CH₃⁸⁺ as a chain with a short middle bond: a lower bound from the local energy of a combination of Slater functions

An electron moves around these fixed nuclei, with positions (x, y, z) in bohr:
  1: charge 6 at (0, 0, −0.016)
  2: charge 1 at (0, 0, 0.634)
  3: charge 1 at (0, 0, 1.134)
  4: charge 1 at (0, 0, 1.784)
E is the ground-state energy. In atomic units, without the constant repulsion between the nuclei, H = −∇²/2 + V, where V is the sum over the nuclei of −(charge)/(distance from the nucleus). Write Δ for ∇².
A variational calculation with many Gaussians gives E ≈ −20.984 (computed). The task is to prove a lower bound without a basis set.

Terms that are alike share a coefficient, and are written as sums:
  Σ is over all the nuclei
  Σ_A is over nucleus 1
  Σ_B is over nucleus 2
  Σ_D is over nucleus 4
  Σ_K is over the pair (2, 3), 0.50 apart
  Σ_L is over the pair (1, 2), 0.65 apart
  Σ_M is over the pair (3, 4), 0.65 apart
Inside a sum, a is the electron's distance from the first nucleus and b from the second. So |∇a| = 1 and Δa = 2/a, and c = ∇a·∇b is the cosine of the angle between the directions to the two nuclei. Also r² = x² + y² + z².

For a positive function P, which may have cusps but no kink across a surface, the local energy of φ = P is
  W = Hφ/φ = V − ΔP/(2P).
For any state ψ, integration by parts gives ⟨ψ|H − W|ψ⟩ = ∫|∇ψ − ψ∇φ/φ|²/2 ≥ 0, so E ≥ inf W (Barta's inequality). If P is a linear combination of fixed functions, W ≥ a given bound is one linear constraint on the coefficients for each point, so the best bound comes from linear programs, and needs no integrals. Only a few constraints are active. Adding a multiple of f to P changes W at the rate ((V − W)f − Δf/2)/P. The sum of these rates, weighted by the active constraints' Lagrange multipliers, is the rate at which the best bound starts to change, so it gives the coefficient's sign. The exception is an f that outgrows P far away, as a negative coefficient would then make P negative. Limits are for ε → 0⁺. Where W diverges, the constraint is that its leading coefficient is not negative, and the rates are those of that coefficient. The rates use the printed coefficients. Multipliers and optimized values are only computed. The multipliers add up to 1, apart from those where W diverges, and negligible ones are left out. “Proved” means that P > 0 and W ≥ the bound were verified for all configurations by interval arithmetic on boxes, with 1/r as a coordinate far away, and with each pole bounded through its coefficient. Proved bounds are rounded down, and the gaps and their percentages come from the bounds and E as printed.

Far away, W tends to −k²/2 if P falls off as exp(−kr), so the bound can only approach E if k ≤ √(−2E) ≈ 6.48. Start with equal orbitals on all the nuclei, P = Σ(exp(−6.2a)). At a nucleus, W has a pole with coefficient 6.2/P minus the charge. For one nucleus of each kind:
  nucleus 1: P ≈ 1.019, coefficient 0.084
  nucleus 2: P ≈ 1.064, coefficient 4.827
  nucleus 3: P ≈ 1.064, coefficient 4.827
  nucleus 4: P ≈ 1.019, coefficient 5.084
No pole is negative, and E ≥ −25.6 is proved, which leaves a gap of 4.6 to the computed E. W is lowest at (0, 0, 0.22), 0.24 from nucleus 1, which is constraint (1).

Each new term comes from a scan of simple ones, with exponents and constants sized from the variational calculation. Every candidate in turn is added, with all the coefficients roughly optimized, and is set aside if that fails or makes them very large. One of the rest is picked by how close its bound comes to the computed E, with a penalty for a long formula. The other candidates shown are sampled afterwards, favouring those that gain, but leaving out any that beat it or nearly tie. Pairs of the candidates shown are tried too, though some may be skipped. A pair is kept only if it looks clearly better than those tried that include the term picked and have no tiny coefficient. The search also tries dropping a term that it added earlier. These tries are reported only when they are adopted.

Round 1. About 120 candidates are tried for a term βf, including these:
  f = Σ_L(exp(−6.2a)/(0.5 + b)), Δf = Σ_L((−12.4/(a(0.5 + b)) + 38.44/(0.5 + b) − 2/(b(0.5 + b)²) + 12.4c/(0.5 + b)² + 2/(0.5 + b)³) exp(−6.2a)).
  f = Σ_M(exp(−6.2a − 3.1b)), Δf = Σ_M((−12.4/a − 6.2/b + 9.61(5 + 4c)) exp(−6.2a − 3.1b)).
  f = Σ_K(exp(−6.2a)/(0.5 + b)), Δf = Σ_K((−12.4/(a(0.5 + b)) + 38.44/(0.5 + b) − 2/(b(0.5 + b)²) + 12.4c/(0.5 + b)² + 2/(0.5 + b)³) exp(−6.2a)).
  f = Σ_D(a² exp(−10a)), Δf = Σ_D((6 − 60a + 100a²) exp(−10a)).
  f = Σ_L(exp(−3.1a − 3.1b)/(a + b)), Δf = Σ_L((−6.2/(a(a + b)) − 6.2/(b(a + b)) + 19.22(1 + c)/(a + b) − 2/(a(a + b)²) − 2/(b(a + b)²) + 12.4(1 + c)/(a + b)² + 4(1 + c)/(a + b)³) exp(−3.1a − 3.1b)).
  f = Σ_L((b² − a²) exp(−10b)), Δf = Σ_L((20a²/b − 60b − 100a² + 40ac + 100b²) exp(−10b)).
With all the coefficients optimized again:
  f | rate at (1) | best β | bound
  Σ_L(exp(−6.2a)/(0.5 + b)) | 9.1 | 0.76 | −23.0
  Σ_M(exp(−6.2a − 3.1b)) | −0.0034 | no gain (meaning under about 1% of what is left to gain)
  Σ_K(exp(−6.2a)/(0.5 + b)) | −2.2 | −0.64 | −24.0
  Σ_D(a² exp(−10a)) | −0.000046 | no gain
  Σ_L(exp(−3.1a − 3.1b)/(a + b)) | 18 | 0.32 | −23.2
  Σ_L((b² − a²) exp(−10b)) | 0.49 | 1.4 | −25.0
Keep Σ_L(exp(−6.2a)/(0.5 + b)), so that P = Σ(exp(−6.2a)) + β Σ_L(exp(−6.2a)/(0.5 + b)).
With β = 0.8, E ≥ −23.1 is proved, which leaves a gap of 2.1.
At the optimum, the active constraint is:
  (1) (0.43, 0, 0.21), 0.49 from nucleus 1: multiplier 1

Round 2. About 120 candidates are tried for a term γf, including these:
  f = Σ_D(a³ exp(−6.2a)), Δf = Σ_D((12a − 49.6a² + 38.44a³) exp(−6.2a)). It outgrows P far away, so γ ≥ 0.
  f = Σ_B(a exp(−10a)), Δf = Σ_B((2/a − 40 + 100a) exp(−10a)).
  f = Σ_L(ab exp(−5a − 5b)), Δf = Σ_L((2a/b + 2b/a − 10a(2 + c) − 10b(2 + c) + 2c + 50ab(1 + c)) exp(−5a − 5b)).
  f = Σ_K(ab exp(−3.1a − 3.1b)), Δf = Σ_K((2a/b + 2b/a − 6.2a(2 + c) − 6.2b(2 + c) + 2c + 19.22ab(1 + c)) exp(−3.1a − 3.1b)). It outgrows P far away, so γ ≥ 0.
  f = Σ_D(a exp(−10a)), Δf = Σ_D((2/a − 40 + 100a) exp(−10a)).
With all the coefficients optimized again:
  f | rate at (1) | best γ | bound
  Σ_D(a³ exp(−6.2a)) | 0.0018 | 61 | −23.00
  Σ_B(a exp(−10a)) | −0.16 | −5.2 | −22.24
  Σ_L(ab exp(−5a − 5b)) | 0.11 | 6.1 | −22.41
  Σ_K(ab exp(−3.1a − 3.1b)) | 0.28 | 4.1 | −22.65
  Σ_D(a exp(−10a)) | −0.000037 | no gain
Keep Σ_B(a exp(−10a)), so that P = Σ(exp(−6.2a)) + β Σ_L(exp(−6.2a)/(0.5 + b)) + γ Σ_B(a exp(−10a)).
With γ = −5 and β = 0.5, E ≥ −22.28 is proved, which leaves a gap of 1.3.
At the optimum, the active constraints are:
  (1) (0.37, 0, 0.1), 0.39 from nucleus 1: multiplier 0.91
  (2) (0.09, 0, 0.39), 0.26 from nucleus 2: multiplier 0.09

Round 3. About 120 candidates are tried for a term δf, including these:
  f = Σ_L(exp(−4.96a − 1.24b)), Δf = Σ_L((−9.92/a − 2.48/b + 1.5376(17 + 8c)) exp(−4.96a − 1.24b)).
  f = Σ_K(exp(−6.2b)/(0.5 + a)), Δf = Σ_K((−12.4/(b(0.5 + a)) + 38.44/(0.5 + a) − 2/(a(0.5 + a)²) + 12.4c/(0.5 + a)² + 2/(0.5 + a)³) exp(−6.2b)).
  f = Σ_L(ab exp(−5a − 5b)).
  f = Σ_B(a³ exp(−6.2a)), Δf = Σ_B((12a − 49.6a² + 38.44a³) exp(−6.2a)). It outgrows P far away, so δ ≥ 0.
  f = Σ_L(exp(−6.2a)/(0.2 + b)), Δf = Σ_L((−12.4/(a(0.2 + b)) + 38.44/(0.2 + b) − 2/(b(0.2 + b)²) + 12.4c/(0.2 + b)² + 2/(0.2 + b)³) exp(−6.2a)).
  f = Σ_B(a exp(−20a)), Δf = Σ_B((2/a − 80 + 400a) exp(−20a)).
With all the coefficients optimized again:
  f | rates at (1), (2) | weighted sum | best δ | bound
  Σ_L(exp(−4.96a − 1.24b)) | 1.6, 4.0 | 1.8 | 0.23 | −21.88
  Σ_K(exp(−6.2b)/(0.5 + a)) | −0.096, −0.74 | −0.15 | −0.37 | −22.18
  Σ_L(ab exp(−5a − 5b)) | 0.083, 0.33 | 0.11 | 5.4 | −21.81
  Σ_B(a³ exp(−6.2a)) | 0.29, −0.16 | 0.25 | 1.5 | −22.08
  Σ_L(exp(−6.2a)/(0.2 + b)) | −0.90, 8.5 | −0.054 | no gain
  Σ_B(a exp(−20a)) | −0.0014, −0.36 | −0.034 | −5.9 | −22.10
Keep Σ_L(ab exp(−5a − 5b)), so that P = Σ(exp(−6.2a)) + β Σ_L(exp(−6.2a)/(0.5 + b)) + γ Σ_B(a exp(−10a)) + δ Σ_L(ab exp(−5a − 5b)).
With δ = 6, γ = −5.6 and β = 0.3, E ≥ −21.83 is proved, which leaves a gap of 0.85.
At the optimum, the active constraints are:
  (1) (0.53, 0, −0.05), 0.53 from nucleus 1: multiplier 0.69
  (2) (0.126, 0, 0.063), 0.15 from nucleus 1: multiplier 0.27
  (3) (0, 0, 0.41), 0.22 from nucleus 2: multiplier 0.04

Round 4. So far k = 6.2. Try other values in P = Σ(exp(−ka)) + β Σ_L(exp(−ka)/(0.5 + b)) + γ Σ_B(a exp(−10a)) + δ Σ_L(ab exp(−5a − 5b)), optimizing the coefficients for each:
  k = 4.6: set aside (meaning that the optimization failed, or made a coefficient far larger)
  k = 5.1: set aside
  k = 5.6: −26.64
  k = 6: −22.42
  k = 6.2: −21.81
  k = 6.4: −22.58
So k stays at 6.2.

Round 5. About 120 candidates are tried for a term ηf, including these:
  f = Σ_M(a² exp(−6.2b)), Δf = Σ_M((6 − 12.4a²/b + 38.44a² − 24.8ac) exp(−6.2b)). It outgrows P far away, so η ≥ 0.
  f = Σ_B(exp(−6.2a)/(0.5 + a)), Δf = Σ_B((−12.4/(a(0.5 + a)) + 38.44/(0.5 + a) − 2/(a(0.5 + a)²) + 12.4/(0.5 + a)² + 2/(0.5 + a)³) exp(−6.2a)).
  f = Σ_L(exp(−6.2a − 3.1b)), Δf = Σ_L((−12.4/a − 6.2/b + 9.61(5 + 4c)) exp(−6.2a − 3.1b)).
  f = z exp(−10√(0.05 + r²)), Δf = (100r²z/(0.05 + r²) + 10r²z/((0.05 + r²)√(0.05 + r²)) − 50z/√(0.05 + r²)) exp(−10√(0.05 + r²)).
With all the coefficients optimized again:
  f | rates at (1), (2), (3) | weighted sum | best η | bound
  Σ_M(a² exp(−6.2b)) | −0.000050, −0.0014, −0.00094 | −0.00045 | no gain
  Σ_B(exp(−6.2a)/(0.5 + a)) | −0.54, −1.6, 7.2 | −0.52 | −0.39 | −21.65
  Σ_L(exp(−6.2a − 3.1b)) | −0.65, 0.92, 3.5 | −0.060 | no gain
  z exp(−10√(0.05 + r²)) | −0.0045, 0.44, 0.12 | 0.12 | 0.11 | −21.79
Keep Σ_B(exp(−6.2a)/(0.5 + a)), so that P = Σ(exp(−6.2a)) + β Σ_L(exp(−6.2a)/(0.5 + b)) + γ Σ_B(a exp(−10a)) + δ Σ_L(ab exp(−5a − 5b)) + η Σ_B(exp(−6.2a)/(0.5 + a)).
With η = −0.4, δ = 5, γ = −2.7 and β = 0.206, E ≥ −21.67 is proved, which leaves a gap of 0.69.

Round 6. About 120 candidates are tried for a term ζf, including these:
  f = Σ_K(exp(−6.2b)/(0.5 + a)).
  f = Σ_K(exp(−4.96a − 1.24b)), Δf = Σ_K((−9.92/a − 2.48/b + 1.5376(17 + 8c)) exp(−4.96a − 1.24b)).
  f = Σ_B(exp(−6.2a)), Δf = Σ_B((38.44 − 12.4/a) exp(−6.2a)).
  f = Σ_L((b² − a²) exp(−20b)), Δf = Σ_L((40a²/b − 120b − 400a² + 80ac + 400b²) exp(−20b)).
  f = Σ_B(a² exp(−10a)), Δf = Σ_B((6 − 60a + 100a²) exp(−10a)).
  f = Σ_M((a − b) exp(−6.2a)), Δf = Σ_M((2/a − 12.4(a − b)/a − 2/b + 12.4(c − 1) + 38.44(a − b)) exp(−6.2a)).
  f = Σ_A(a exp(−6.2a)), Δf = Σ_A((2/a − 24.8 + 38.44a) exp(−6.2a)). It outgrows P far away, so ζ ≥ 0.
With all the coefficients optimized again:
  f | best ζ | bound
  Σ_K(exp(−6.2b)/(0.5 + a)) | −0.15 | −21.64
  Σ_K(exp(−4.96a − 1.24b)) | −0.070 | −21.63
  Σ_B(exp(−6.2a)) | −0.38 | −21.61
  Σ_L((b² − a²) exp(−20b)) | 0.74 | −21.60
  Σ_B(a² exp(−10a)) | −6.4 | −21.45
  Σ_M((a − b) exp(−6.2a)) | 1.2 | −21.60
  Σ_A(a exp(−6.2a)) | 0.10 | −21.54
Keep Σ_B(a² exp(−10a)), so that P = Σ(exp(−6.2a)) + β Σ_L(exp(−6.2a)/(0.5 + b)) + γ Σ_B(a exp(−10a)) + δ Σ_L(ab exp(−5a − 5b)) + η Σ_B(exp(−6.2a)/(0.5 + a)) + ζ Σ_B(a² exp(−10a)).
With ζ = −6, η = −0.46, δ = 5, γ = −1.64 and β = 0.164, E ≥ −21.46 is proved, which leaves a gap of 0.48.

In all, P = Σ(exp(−6.2a)) + 0.164 Σ_L(exp(−6.2a)/(0.5 + b)) − 1.64 Σ_B(a exp(−10a)) + 5 Σ_L(ab exp(−5a − 5b)) − 0.46 Σ_B(exp(−6.2a)/(0.5 + a)) − 6 Σ_B(a² exp(−10a))
gives E ≥ −21.46. The gap is 2.3% of the binding energy, −E.